Exactly solvable pieces for the mixed-spin (5/2, 3/2) Heisenberg model on the anisotropic kagome lattice, J = (1, 3/4)

Spins 5/2 (A sites) and 3/2 (B sites) sit on the infinite anisotropic kagome lattice. Its 2D cell has three sites (A, B1, B2), and B1(0,1) is B1 shifted by (0,1) cells. Each cell's six bonds form two symmetry classes:
class 1, J₁ = 1: A–B1, A–B1(0,1), A–B2, A–B2(−1,1) (making a connected net)
class 2, J₂ = 3/4: B1–B2, B1–B2(−1,0) (making chains)
H = Σ J Sᵢ·Sⱼ counts each bond once, with ħ = 1. Bound the ground-state energy per site, e.

Decimal bounds are rounded outwards (lower ones down, upper ones up). Gaps and percentages come from the printed numbers.

Let cₖ be the mean of ⟨S·S⟩ over class k. The classes have 4/3 and 2/3 bonds per site, so e = (4/3)c₁ + (1/2)c₂. An operator inequality on a small piece, averaged over its symmetry copies, constrains c₁ and c₂ in any state. Minimizing e under such constraints gives a lower bound. A piece's sites are numbered as listed, and a sum of spins shares its letter with its quantum number.

Single bonds allow −21/4 ≤ c₁ ≤ 15/4 for spins 3/2 and 5/2 and −15/4 ≤ c₂ ≤ 9/4 for spins 3/2 and 3/2, so e ≥ −71/8, with the optimum c = (−21/4, −15/4).

Stars.
(a) On the four-arm star {A, B1, B2, B1(0,1), B2(−1,1)}, K = S₂+S₃+S₄+S₅ and T = S₁+K give S₁·K = (1/2)T(T+1) − (1/2)K(K+1) − 35/8, with minimum −35/2 at (K, T) = (6, 7/2) (next −15 at (5, 5/2), then −13 at (6, 9/2)). Its four bonds of class 1 give 4c₁ ≥ −35/2, which the last optimum's −21 violates.
(b) On the four-arm star {B1, B2, B2(−1,0), A, A(0,−1)}, K = S₂+S₃+S₄+S₅ and T = S₁+K give S₁·K = (1/2)T(T+1) − (1/2)K(K+1) − 15/8, with minimum −27/2 at (K, T) = (8, 13/2) (next −12 at (7, 11/2), then −21/2 at (6, 9/2)). Its bonds 1–4, 1–5 (class 1) and 1–2, 1–3 (class 2) give 2c₁ + 2c₂ ≥ −27/2, which the last optimum's −18 violates.
By (a) and (b), e = (5/24)(4c₁) + (1/4)(2c₁ + 2c₂) ≥ −175/48 − 27/8 = −337/48, now at c = (−35/8, −19/8).

Simplices.
(c) On the triangle {B1, B2, A}, T = S₁+S₂+S₃ gives S₁·S₂ + S₁·S₃ + S₂·S₃ = (1/2)T(T+1) − 65/8, with minimum −31/4 at T = 1/2 (next −25/4 at 3/2, then −15/4 at 5/2). Its bonds 1–3, 2–3 (class 1) and 1–2 (class 2) give 2c₁ + c₂ ≥ −31/4, which the last optimum's −89/8 violates.
By (a) and (c), e = (1/12)(4c₁) + (1/2)(2c₁ + c₂) ≥ −35/24 − 31/8 = −16/3, now at c = (−35/8, 1).

Pieces with weighted inner bonds.
(d) On the bow tie {A, B1, B2, B1(0,1), B2(−1,1)}, K = S₂+S₃, L = S₄+S₅, M = K+L and T = S₁+M give 6S₁·M + 5S₄·S₅ + 5S₂·S₃ = 3T(T+1) − 3M(M+1) + (5/2)L(L+1) + (5/2)K(K+1) − 255/4, with minimum −165/2 at (K, L, M, T) = (2, 2, 4, 3/2), (2, 3, 5, 5/2) and (3, 3, 6, 7/2) (next −155/2 at (1, 2, 3, 1/2) and (1, 3, 4, 3/2)), up to swapping like groups of sites. Its bonds 1–2, 1–3, 1–4, 1–5 (class 1) and 2–3, 4–5 (class 2), counted with their weights, give 24c₁ + 10c₂ ≥ −165/2, which the last optimum's −95 violates.
By c₂ ≤ 9/4 and (d), e = (1/18)(−c₂) + (1/18)(24c₁ + 10c₂) ≥ −1/8 − 55/12 = −113/24, now at c = (−35/8, 9/4).

Trial states give upper bounds.
Put B1 and B2 down and A up in every cell. Then 4 of 4 and 0 of 2 bonds are antiparallel, so c = (−15/4, 9/4) and e ≤ −31/8 = −3.875.
On each antiparallel bond, with i up and j down, now apply exp(−2iθ SˣᵢSʸⱼ), and write s = sin θ, u = cos θ. These gates commute, and a partner of spin S shortens a site's mean spin by u^(2S). Summing 2S over a site's partners gives m = 12 (A) and 10 (B1, B2). With g = uᵐ⁻¹, a gated bond's ⟨S·S⟩ is multiplied by gᵢgⱼ + s(gᵢ + gⱼ), and any other's by u^(2S) for each partner that its ends don't share:
  c₁ = −(15/4)u²⁰ − (15/4)su⁹ − (15/4)su¹¹
  c₂ = (9/4)u¹⁰
At s = 0.11, c ≈ (−4.09647, 2.11713) and e ≤ −4.4033.

Each row keeps the pieces above it, except in the last column. Gaps run from the exact fractions above to the −4.4033 of the gated state, relative to its magnitude.
pieces added | inequalities kept for these pieces (the strongest for each left side) | e ≥ | gap | e ≥ from these and single bonds
single bonds | 4 | −8.8750 | 102% | −8.8750
stars | 5 | −7.0209 | 59% | −7.0209
simplices | 1 | −5.3334 | 21% | −5.5417
pieces with weighted inner bonds | 29 | −4.7084 | 6.9% | −4.7084
The last column also rests on:
  for simplices, e = (1/6)(−c₂) + (2/3)(2c₁ + c₂) ≥ −3/8 − 31/6 = −133/24
Of the inequalities kept in all rows together, 31 aren't printed above, as no bound in the table needs them.

So −4.7084 ≤ e ≤ −4.4033. The gated state leaves slack 0.1329 in c₂ ≤ 9/4 and 5.3560 in (d). Multiplied by 1/18 and 1/18, that is 2% and 98% of the gap of 0.3051. With e ≤ −4.4033, the inequalities above force −4.375 ≤ c₁ ≤ −2.087; c₂ ≥ −3.241.

Varying J₂ alone also uses:
  4c₁ + 7c₂ ≥ −105/4, from weights 7 (2–3) and 2 (1–2, 1–3) on the triangle {A, B1, B2}
  6c₁ + 4c₂ ≥ −43/2, from weights 2 (1–2, 1–3, 1–4, 1–5) and 1 (2–3, 4–5) on the bow tie {B1, B2, A, B2(−1,0), A(0,−1)}
The bound is then a broken line:
J₂ | optimal c | e ≥
0 to 5/6 | (−35/8, 9/4) | −35/6 + (3/2)J₂
5/6 to 4/3 | (−115/36, −7/12) | −115/27 − (7/18)J₂
4/3 to 2 | (−7/4, −11/4) | −7/3 − (11/6)J₂